Which orbitals need the T2′ condition

Example 1: CrN at 1.39 Å (quartet), in 6-31G

CrN, with its nuclei 1.39 Å apart along z. We keep 11 electrons in 26 localized ROHF/6-31G orbitals of the quartet, and freeze 20 core electrons. Filled in Hartree–Fock: 1 = σ(Cr–N), 2 = πy(Cr–N), 3 = πx(Cr–N), 4 = s(N). Half filled: 5 = dxy(Cr), 6 = dx²−y²(Cr), 7 = s(Cr). Empty: 8 = σ*(Cr–N), 9 = πy*(Cr–N), 10 = πx*(Cr–N). Outer (empty, and beyond the valence shells): 11–22 = s, px, py, pz, px′, py′, pz′, dxy, dyz, dz², dxz, dx²−y² on Cr; 23–26 = s, px, py, pz on N.

H is the Hamiltonian in these orbitals, defined by its integrals rounded to doubles, and E₀ is its lowest quartet energy, in this finite basis and not the continuum. Energies are in millihartree, measured from the Hartree–Fock energy, rounded to −1097.40706 hartree. Hartree–Fock means the solution that our iterations reach, which need not be the lowest. Bounds are proved, rounding errors included, and other numbers are only computed. The bounds are rounded outwards, and the windows between them come from the printed numbers, as do percentages. A solve can stop short of its optimum, usually by under 0.1 millihartree, so two solves of the same program can differ slightly.

A lower bound L comes from a semidefinite program that writes H − L as a sum of squares, plus terms that vanish at this electron number and spin. The P, Q and G conditions supply the squares O†O in which O is a sum of terms a_p a_q (P), of terms a†_p a†_q (Q), or of terms a†_p a_q and a constant (G). The T2′ condition supplies (C + u)†(C + u) + (C + v)(C + v)†, whose three-body parts cancel. Here C is a sum of cubic terms a†_p a_q a_r, and u and v are sums of single annihilators. We take the state with S_z = S, and use the terms of T2′ that change S_z by ½. The dual program minimizes the energy over one- and two-electron density matrices that give the vanishing terms a zero mean and no allowed square a negative one. No real state need have these relaxed density matrices. A square's mean is a quadratic form in its coefficients, so each condition says that this form's matrix has no negative eigenvalue. To write it, we normal-order the terms with respect to Hartree–Fock, and count distinct products of spin-orbital operators as orthonormal.

An upper bound comes from a trial state, for which we try two or more choices of orbitals and starting point, suggested by a rough solve with T2′, and keep the most promising. Apart from the bound, we compute the state's second-order perturbation correction, from a random sample of its terms if there are too many to sum.

A selected-CI trial state of about 500,000 determinants in natural orbitals gives E₀ ≤ −316.3, and second-order perturbation theory would lower its energy by 0.96. P, Q and G give E₀ ≥ −374.6, so the window between the bounds is 58.3 wide.

The whole T2′ matrix has rows for 26³ = 17576 index triples pqr. It gives E₀ ≥ −320.7, a window of 4.4. To see which orbitals it needs, we now allow only the triples with at least two indices in a set A, and let u and v range over all orbitals. Each round tries adding each group of orbitals to A, and also loosening the rule so that a triple needs one index fewer in A, and keeps the change that gains most per new triple. Where two tries are the same up to symmetry, we may solve just one. We stop once we have 94% of the whole matrix's gain or 70% of its triples, or when only one group is left. A group's change in occupation is the sum of |occupation − Hartree–Fock occupation| over its orbitals.
group | orbitals | change in occupation in the trial state | in the relaxed density matrices of P, Q and G
σ(Cr–N) | 1, 8 | 0.219 | 0.261
πy(Cr–N) | 2, 9 | 0.238 | 0.303
πx(Cr–N) | 3, 10 | 0.238 | 0.303
s(N) | 4 | 0.040 | 0.062
dxy(Cr) | 5 | 0.008 | 0.033
dx²−y²(Cr) | 6 | 0.008 | 0.033
s(Cr) | 7 | 0.004 | 0.030
outer s(Cr) | 11 | 0.004 | 0.005
outer p(Cr) | 12–17 | 0.023 | 0.070
outer d(Cr) | 18–22 | 0.022 | 0.028
outer s(N) | 23 | 0.010 | 0.016
outer p(N) | 24–26 | 0.023 | 0.038

Before trying a change, we find the lowest and the fifth-lowest eigenvalue of the enlarged T2′ matrix at the present relaxed density matrices, in thousandths. A negative eigenvalue is a violation, and any above −0.05 is shown as 0. We also find the excess pair energy: how much lower the relaxed density matrices put the mean of H's double excitations ij → ab, from occupied to empty orbitals, than the trial state does. It counts the excitations whose four indices would contain an allowed triple for the first time. We leave it out where it is negligible for every change, and altogether if the relaxed one-electron density matrix, with either none or all of the triples, is far from the trial state's.

We start with πx(Cr–N), where the trial state changes the occupations most. That allows 2³ + 3·2²·24 = 296 triples and gives E₀ ≥ −374.6, a window of 58.3.

Round 1, with A = {3, 10}.
change | new triples | lowest eigenvalue | fifth | excess pair energy
σ(Cr–N) | 824 | −5.9 | −4.7 | 13.4
πy(Cr–N) | 824 | −17.0 | −13.8 | 13.0
s(N) | 352 | −5.1 | −3.3 | 9.7
dxy(Cr) | 352 | −11.7 | −7.8 | 2.5
dx²−y²(Cr) | 352 | −10.5 | −5.4 | 2.2
s(Cr) | 352 | −2.8 | −1.2 | 2.0
outer s(Cr) | 352 | −0.3 | −0.1 | 0.1
outer p(Cr) | 3672 | −6.3 | −4.2 | 5.8
outer d(Cr) | 2840 | −1.7 | −1.2 | 4.7
outer s(N) | 352 | −1.7 | −0.8 | 2.3
outer p(N) | 1404 | −4.5 | −2.5 | 6.7
looser rule | 3456 | −33.2 | −14.9 | 11.2
Gains (here and below, from the unrounded bounds), largest first: looser rule 12.7, πy(Cr–N) 1.7, σ(Cr–N) 1.0, outer p(Cr) 0.90, outer p(N) 0.86, dxy(Cr) 0.55, s(N) 0.54, outer d(Cr) 0.34, dx²−y²(Cr) 0.27, s(Cr) 0.07, outer s(N) 0.07, outer s(Cr) 0.01.
We loosen the rule to at least one index in A, which allows 26³ − 24³ = 3752 triples and gives E₀ ≥ −361.8, a window of 45.5.

Round 2, with A = {3, 10}.
change | new triples | lowest eigenvalue | fifth | excess pair energy
σ(Cr–N) | 3176 | −18.3 | −10.6 | 15.5
πy(Cr–N) | 3176 | −23.4 | −15.4 | 17.0
s(N) | 1657 | −12.5 | −8.1 | 11.3
dxy(Cr) | 1657 | −18.6 | −9.8 | 2.4
dx²−y²(Cr) | 1657 | −15.7 | −6.9 | 2.4
s(Cr) | 1657 | −5.5 | −3.9 | 3.9
outer s(Cr) | 1657 | −1.0 | −0.6 | 0.5
outer p(Cr) | 7992 | −7.3 | −6.0 | 6.2
outer d(Cr) | 6965 | −3.9 | −2.7 | 4.9
outer s(N) | 1657 | −3.0 | −2.5 | 3.8
outer p(N) | 4563 | −5.7 | −4.3 | 7.9
Gains, largest first: πy(Cr–N) 15.8, σ(Cr–N) 14.6, s(N) 8.6, outer p(N) 8.4, outer p(Cr) 8.2, outer d(Cr) 7.7, dxy(Cr) 5.6, dx²−y²(Cr) 3.7, s(Cr) 3.5, outer s(N) 2.9, outer s(Cr) 0.69.
We add s(N), which allows 26³ − 23³ = 5409 triples and gives E₀ ≥ −353.2, a window of 36.9.

Round 3, with A = {3, 4, 10}.
change | new triples | lowest eigenvalue | fifth | excess pair energy
σ(Cr–N) | 2906 | −17.7 | −7.4 | 11.0
πy(Cr–N) | 2906 | −19.8 | −12.7 | 11.4
dxy(Cr) | 1519 | −14.9 | −7.3 | 2.1
dx²−y²(Cr) | 1519 | −13.4 | −6.1 | 2.2
s(Cr) | 1519 | −5.2 | −3.8 | 3.1
outer s(Cr) | 1519 | −0.9 | −0.7 | 0.4
outer p(Cr) | 7254 | −5.9 | −4.5 | 3.6
outer d(Cr) | 6335 | −3.3 | −2.8 | 3.9
outer s(N) | 1519 | −2.8 | −1.9 | 1.4
outer p(N) | 4167 | −4.1 | −2.9 | 2.8
Gains, largest first: πy(Cr–N) 16.8, σ(Cr–N) 15.1, outer p(Cr) 7.9, outer d(Cr) 7.9, outer p(N) 7.3, dxy(Cr) 5.1, s(Cr) 4.7, dx²−y²(Cr) 4.1, outer s(N) 3.2, outer s(Cr) 0.98.
We add πy(Cr–N), which allows 26³ − 21³ = 8315 triples and gives E₀ ≥ −336.4, a window of 20.1.

Round 4, with A = {2–4, 9, 10}.
change | new triples | lowest eigenvalue | fifth | excess pair energy
σ(Cr–N) | 2402 | −10.5 | −4.8 | 6.6
dxy(Cr) | 1261 | −3.9 | −2.3 | 1.6
dx²−y²(Cr) | 1261 | −3.9 | −2.4 | 1.6
s(Cr) | 1261 | −3.7 | −2.2 | 1.4
outer s(Cr) | 1261 | −0.9 | −0.4 | 0.2
outer p(Cr) | 5886 | −3.5 | −2.1 | 1.4
outer d(Cr) | 5165 | −2.5 | −1.9 | 2.7
outer s(N) | 1261 | −1.5 | −0.9 | 0.5
outer p(N) | 3429 | −2.0 | −1.6 | 1.3
Gains, largest first: σ(Cr–N) 11.4, outer d(Cr) 5.3, outer p(Cr) 4.5, outer p(N) 3.9, s(Cr) 3.5, dxy(Cr) 2.6, dx²−y²(Cr) 2.6, outer s(N) 1.7, outer s(Cr) 0.93.
We add σ(Cr–N), which allows 26³ − 19³ = 10717 triples and gives E₀ ≥ −325.0, a window of 8.7.

Round 5, with A = {1–4, 8–10}.
change | new triples | lowest eigenvalue | fifth | excess pair energy
dxy(Cr) | 1027 | −2.6 | −1.4 | 1.2
dx²−y²(Cr) | 1027 | −2.6 | −1.4 | 1.2
s(Cr) | 1027 | −1.5 | −0.9 | 0.3
outer s(Cr) | 1027 | −0.2 | −0.1 | 0.0
outer p(Cr) | 4662 | −2.5 | −1.2 | 0.4
outer d(Cr) | 4115 | −2.2 | −1.2 | 1.0
outer s(N) | 1027 | −0.6 | −0.4 | 0.0
outer p(N) | 2763 | −0.9 | −0.7 | 0.1
Gains, largest first: outer d(Cr) 2.7, dxy(Cr) 2.2, dx²−y²(Cr) 2.2, outer p(Cr) 1.6, s(Cr) 1.3, outer p(N) 0.83, outer s(N) 0.45, outer s(Cr) 0.25.
We add dxy(Cr), which allows 26³ − 18³ = 11744 triples and gives E₀ ≥ −322.8, a window of 6.5.

So 67% of the triples gain 51.8 of the possible 53.9, or 96%.

Example 2: triplet cyanonitrene, in 6-31G

The definitions and methods carry over from above, with every symbol now referring to this example.

Triplet cyanonitrene (CN₂, SMILES N#C[N], with its heavy atoms numbered from the left). Its nuclei are fixed at these points, in Å:
N1 0 0 1.206
C 0 0 0
N3 0 0 −1.206
We keep 14 electrons in 24 localized ROHF/6-31G orbitals of the triplet, and freeze 6 core electrons. Filled in Hartree–Fock: 1 = sp(N1), 2 = σ(N1–C), 3 = πx(N1–C–N3), 4 = πy(N1–C–N3), 5 = σ(C–N3), 6 = sp(N3). Half filled: 7 = px(N1) − px(N3), 8 = py(N1) − py(N3). Empty: 9 = σ*(N1–C), 10 = πx*(N1–C–N3), 11 = πy*(N1–C–N3), 12 = σ*(C–N3). Outer (empty, and beyond the valence shells): 13–16 = s, px, py, pz on N1; 17–20 = s, px, py, pz on C; 21–24 = s, px, py, pz on N3.

H is the Hamiltonian in these orbitals, defined by its integrals rounded to doubles, and E₀ is its lowest triplet energy, in this finite basis and not the continuum. Energies are in millihartree, measured from the Hartree–Fock energy, rounded to −146.57725 hartree.

A selected-CI trial state of about 1 million determinants in localized orbitals gives E₀ ≤ −327.5, and second-order perturbation theory would lower its energy by 1.7. P, Q and G give E₀ ≥ −410.8, so the window between the bounds is 83.3 wide.

The whole T2′ matrix has rows for 24³ = 13824 index triples pqr. It gives E₀ ≥ −332.8, a window of 5.3. To see which orbitals it needs, we now allow only the triples with at least two indices in a set A, and let u and v range over all orbitals. Each round tries adding each group of orbitals to A, and keeps the change that gains most.
group | orbitals | change in occupation in the trial state | in the relaxed density matrices of P, Q and G
sp(N1) | 1 | 0.026 | 0.059
σ(N1–C) | 2, 9 | 0.046 | 0.065
π(N1–C–N3) | 3, 4, 10, 11 | 0.333 | 0.389
σ(C–N3) | 5, 12 | 0.046 | 0.065
sp(N3) | 6 | 0.026 | 0.059
mixed(7) | 7 | 0.001 | 0.011
mixed(8) | 8 | 0.001 | 0.011
outer(N1) | 13–16 | 0.026 | 0.040
outer(C) | 17–20 | 0.015 | 0.028
outer(N3) | 21–24 | 0.026 | 0.040

Round 1, with A empty.
change | new triples | lowest eigenvalue | fifth | excess pair energy
sp(N1) | 70 | 0 | 0 | 4.3
σ(N1–C) | 272 | −1.5 | −0.7 | 13.0
π(N1–C–N3) | 1024 | −14.9 | −10.8 | 26.5
σ(C–N3) | 272 | −1.5 | −0.7 | 13.0
sp(N3) | 70 | 0 | 0 | 4.3
mixed(7) | 70 | 0 | 0 | 0.3
mixed(8) | 70 | 0 | 0 | 0.3
outer(N1) | 1024 | −0.2 | 0 | 7.3
outer(C) | 1024 | 0 | 0 | 3.8
outer(N3) | 1024 | −0.2 | 0 | 7.3
Gains (here and below, from the unrounded bounds), largest first: π(N1–C–N3) 2.1, σ(N1–C) 0.07, σ(C–N3) 0.07, sp(N1) 0.00, sp(N3) 0.00, mixed(7) 0.00, mixed(8) 0.00, outer(N1) 0.00, outer(C) 0.00, outer(N3) 0.00.
We add π(N1–C–N3), which allows 4³ + 3·4²·20 = 1024 triples and gives E₀ ≥ −408.8, a window of 81.3.

Round 2, with A = {3, 4, 10, 11}.
change | new triples | lowest eigenvalue | fifth | excess pair energy
sp(N1) | 526 | −7.0 | −5.4 | 7.3
σ(N1–C) | 1136 | −7.9 | −6.8 | 13.1
σ(C–N3) | 1136 | −7.9 | −6.8 | 13.1
sp(N3) | 526 | −7.0 | −5.4 | 7.3
mixed(7) | 526 | −9.3 | −7.4 | 5.1
mixed(8) | 526 | −9.3 | −7.4 | 5.1
outer(N1) | 2560 | −4.5 | −3.6 | 10.2
outer(C) | 2560 | −4.5 | −3.1 | 7.1
outer(N3) | 2560 | −4.5 | −3.6 | 10.2
Gains, largest first: σ(N1–C) 7.4, σ(C–N3) 7.4, mixed(7) 4.0, mixed(8) 4.0, outer(C) 3.6, outer(N1) 3.5, outer(N3) 3.5, sp(N1) 2.5, sp(N3) 2.5.
We add σ(N1–C), which allows 6³ + 3·6²·18 = 2160 triples and gives E₀ ≥ −401.3, a window of 73.8.

Round 3, with A = {2–4, 9–11}.
change | new triples | lowest eigenvalue | fifth | excess pair energy
sp(N1) | 682 | −8.0 | −7.0 | 5.9
σ(C–N3) | 1424 | −9.8 | −6.9 | 13.4
sp(N3) | 682 | −7.9 | −5.7 | 7.1
mixed(7) | 682 | −8.4 | −6.8 | 4.4
mixed(8) | 682 | −8.4 | −6.8 | 4.4
outer(N1) | 3040 | −7.1 | −4.7 | 8.5
outer(C) | 3040 | −4.6 | −3.8 | 5.8
outer(N3) | 3040 | −5.4 | −4.0 | 10.2
Gains, largest first: σ(C–N3) 14.1, outer(N1) 10.5, sp(N1) 8.8, outer(C) 7.8, mixed(7) 7.0, mixed(8) 7.0, outer(N3) 6.3, sp(N3) 5.2.
We add σ(C–N3), which allows 8³ + 3·8²·16 = 3584 triples and gives E₀ ≥ −387.2, a window of 59.7.

Round 4, with A = {2–5, 9–12}.
change | new triples | lowest eigenvalue | fifth | excess pair energy
sp(N1) | 790 | −8.1 | −6.7 | 5.6
sp(N3) | 790 | −8.1 | −6.7 | 5.6
mixed(7) | 790 | −7.2 | −5.9 | 3.4
mixed(8) | 790 | −7.2 | −5.9 | 3.4
outer(N1) | 3328 | −6.8 | −4.4 | 8.0
outer(C) | 3328 | −3.8 | −3.6 | 3.7
outer(N3) | 3328 | −6.8 | −4.4 | 8.0
Gains, largest first: outer(N1) 12.1, outer(N3) 12.1, sp(N1) 10.5, sp(N3) 10.5, outer(C) 9.6, mixed(7) 8.4, mixed(8) 8.4.
We add outer(N1), which allows 12³ + 3·12²·12 = 6912 triples and gives E₀ ≥ −375.1, a window of 47.6.

Round 5, with A = {2–5, 9–16}.
change | new triples | lowest eigenvalue | fifth | excess pair energy
sp(N1) | 862 | −8.6 | −6.7 | 1.0
sp(N3) | 862 | −8.0 | −6.5 | 5.5
mixed(7) | 862 | −6.4 | −5.0 | 2.1
mixed(8) | 862 | −6.4 | −5.0 | 2.1
outer(C) | 3328 | −3.8 | −3.2 | 2.9
outer(N3) | 3328 | −6.4 | −4.1 | 8.3
Gains, largest first: outer(N3) 12.9, sp(N3) 10.9, sp(N1) 10.8, outer(C) 9.1, mixed(7) 9.0, mixed(8) 9.0.
We add outer(N3), which allows 16³ + 3·16²·8 = 10240 triples and gives E₀ ≥ −362.2, a window of 34.7.

So 74% of the triples gain 48.6 of the possible 78.0, or 62%.

Example 3: triplet cyanonitrene with its N1–C and C–N3 bonds stretched to 1.40 Å, in 6-31G

The definitions and methods carry over from above, with every symbol now referring to this example.

Triplet cyanonitrene (CN₂, SMILES N#C[N], with its heavy atoms numbered from the left), with its N1–C and C–N3 bonds stretched from 1.21 to 1.40 Å. Its nuclei are fixed at these points, in Å:
N1 0 0 1.4
C 0 0 0
N3 0 0 −1.4
We keep 14 electrons in 24 localized ROHF/6-31G orbitals of the triplet, and freeze 6 core electrons. Filled in Hartree–Fock: 1 = s(N1), 2 = σ(N1–C), 3 = πx(N1–C–N3), 4 = πy(N1–C–N3), 5 = σ(C–N3), 6 = s(N3). Half filled: 7 = px(N1) − px(N3), 8 = py(N1) − py(N3). Empty: 9 = σ*(N1–C), 10 = πx*(N1–C–N3), 11 = πy*(N1–C–N3), 12 = σ*(C–N3). Outer (empty, and beyond the valence shells): 13–16 = s, px, py, pz on N1; 17–20 = s, px, py, pz on C; 21–24 = s, px, py, pz on N3.

H is the Hamiltonian in these orbitals, defined by its integrals rounded to doubles, and E₀ is its lowest triplet energy, in this finite basis and not the continuum. Energies are in millihartree, measured from the Hartree–Fock energy, rounded to −146.48505 hartree.

A selected-CI trial state of about 500,000 determinants in natural orbitals gives E₀ ≤ −393.9, and second-order perturbation theory would lower its energy by 4.2. P, Q and G give E₀ ≥ −489.2, so the window between the bounds is 95.3 wide.

The whole T2′ matrix has rows for 24³ = 13824 index triples pqr. It gives E₀ ≥ −403.2, a window of 9.3. To see which orbitals it needs, we now allow only the triples with all three indices in a set A, and let u and v range over all orbitals. Each round tries adding each group of orbitals to A, and also loosening the rule so that a triple needs one index fewer in A, and keeps the change that gains most per new triple.
group | orbitals | change in occupation in the trial state | in the relaxed density matrices of P, Q and G
s(N1) | 1 | 0.027 | 0.059
σ(N1–C) | 2, 9 | 0.083 | 0.116
π(N1–C–N3) | 3, 4, 10, 11 | 0.541 | 0.633
σ(C–N3) | 5, 12 | 0.083 | 0.116
s(N3) | 6 | 0.027 | 0.059
mixed(7) | 7 | 0.000 | 0.017
mixed(8) | 8 | 0.000 | 0.017
outer(N1) | 13–16 | 0.026 | 0.041
outer(C) | 17–20 | 0.015 | 0.028
outer(N3) | 21–24 | 0.026 | 0.041

We start with π(N1–C–N3) and σ(C–N3), where the trial state changes the occupations most. That allows 6³ = 216 triples and gives E₀ ≥ −489.1, a window of 95.2.

Round 1, with A = {3–5, 10–12}.
change | new triples | lowest eigenvalue | fifth | excess pair energy
s(N1) | 127 | −2.8 | −2.0 | 3.8
σ(N1–C) | 296 | −12.6 | −7.9 | 17.2
s(N3) | 127 | −4.7 | −3.4 | 5.9
mixed(7) | 127 | −10.1 | −5.7 | 3.8
mixed(8) | 127 | −10.1 | −5.7 | 3.8
outer(N1) | 784 | −1.5 | −1.0 | 4.2
outer(C) | 784 | −3.1 | −1.7 | 5.9
outer(N3) | 784 | −2.5 | −1.4 | 7.5
looser rule | 1944 | −27.0 | −22.7 | 25.0
Gains (here and below, from the unrounded bounds), largest first: looser rule 11.6, σ(N1–C) 3.2, s(N3) 0.82, outer(C) 0.76, outer(N3) 0.57, mixed(7) 0.53, mixed(8) 0.53, s(N1) 0.25, outer(N1) 0.15.
We add σ(N1–C), which allows 8³ = 512 triples and gives E₀ ≥ −485.9, a window of 92.0.

Round 2, with A = {2–5, 9–12}.
change | new triples | lowest eigenvalue | fifth | excess pair energy
s(N1) | 217 | −7.9 | −6.3 | 6.1
s(N3) | 217 | −7.9 | −6.3 | 6.1
mixed(7) | 217 | −13.2 | −7.0 | 5.7
mixed(8) | 217 | −13.2 | −7.0 | 5.7
outer(N1) | 1216 | −3.5 | −3.0 | 7.9
outer(C) | 1216 | −6.5 | −3.9 | 7.3
outer(N3) | 1216 | −3.5 | −3.0 | 7.8
looser rule | 3072 | −29.6 | −24.3 | 24.5
Gains, largest first: looser rule 26.5, outer(C) 5.0, s(N1) 3.2, s(N3) 3.2, mixed(7) 2.4, mixed(8) 2.4, outer(N1) 2.4, outer(N3) 2.4.
We add s(N1), which allows 9³ = 729 triples and gives E₀ ≥ −482.7, a window of 88.8.

Round 3, with A = {1–5, 9–12}.
change | new triples | lowest eigenvalue | fifth | excess pair energy
s(N3) | 271 | −10.2 | −7.9 | 6.1
mixed(7) | 271 | −15.7 | −9.0 | 5.4
mixed(8) | 271 | −15.7 | −9.0 | 5.4
outer(N1) | 1468 | −6.4 | −4.3 | 11.2
outer(C) | 1468 | −7.0 | −4.4 | 7.4
outer(N3) | 1468 | −4.0 | −3.3 | 7.8
looser rule | 3645 | −29.5 | −24.2 | 24.7
Gains, largest first: looser rule 33.9, outer(C) 7.4, outer(N1) 5.6, s(N3) 4.8, mixed(7) 4.2, mixed(8) 4.2, outer(N3) 3.3.
We add s(N3), which allows 10³ = 1000 triples and gives E₀ ≥ −478.0, a window of 84.1.

Round 4, with A = {1–6, 9–12}.
change | new triples | lowest eigenvalue | fifth | excess pair energy
mixed(7) | 331 | −19.8 | −10.9 | 5.1
mixed(8) | 331 | −19.8 | −10.9 | 5.1
outer(N1) | 1744 | −6.6 | −4.6 | 11.1
outer(C) | 1744 | −7.4 | −5.0 | 7.6
outer(N3) | 1744 | −6.6 | −4.6 | 11.1
looser rule | 4200 | −30.3 | −21.6 | 24.8
Gains, largest first: looser rule 39.6, outer(C) 10.4, outer(N1) 6.8, outer(N3) 6.8, mixed(7) 6.6, mixed(8) 6.6.
We add mixed(7), which allows 11³ = 1331 triples and gives E₀ ≥ −471.3, a window of 77.4.

Round 5, with A = {1–7, 9–12}.
change | new triples | lowest eigenvalue | fifth | excess pair energy
mixed(8) | 397 | −31.6 | −16.9 | 3.0
outer(N1) | 2044 | −9.0 | −6.8 | 10.5
outer(C) | 2044 | −7.5 | −5.3 | 7.8
outer(N3) | 2044 | −9.0 | −6.8 | 10.5
looser rule | 4719 | −31.2 | −21.3 | 23.3
Gains, largest first: looser rule 41.9, outer(C) 12.2, mixed(8) 11.7, outer(N1) 10.4, outer(N3) 10.4.
We add mixed(8), which allows 12³ = 1728 triples and gives E₀ ≥ −459.6, a window of 65.7.

Round 6, with A = {1–12}.
change | new triples | lowest eigenvalue | fifth | excess pair energy
outer(N1) | 2368 | −11.2 | −7.3 | 9.5
outer(C) | 2368 | −7.4 | −5.6 | 7.6
outer(N3) | 2368 | −11.2 | −7.3 | 9.5
looser rule | 5184 | −12.3 | −11.6 | 23.7
Gains, largest first: looser rule 44.2, outer(N1) 16.6, outer(N3) 16.6, outer(C) 14.4.
We loosen the rule to at least two indices in A, which allows 12³ + 3·12²·12 = 6912 triples and gives E₀ ≥ −415.4, a window of 21.5.

Round 7, with A = {1–12}.
change | new triples | lowest eigenvalue | fifth
outer(N1) | 3328 | −3.3 | −2.3
outer(C) | 3328 | −2.1 | −1.6
outer(N3) | 3328 | −3.3 | −2.3
looser rule | 5184 | −3.5 | −3.2
Gains, largest first: looser rule 12.0, outer(N1) 6.1, outer(N3) 6.1, outer(C) 5.6.
We loosen the rule to at least one index in A, which allows 24³ − 12³ = 12096 triples and gives E₀ ≥ −403.5, a window of 9.6.

So 88% of the triples gain 85.7 of the possible 86.0, or 100%.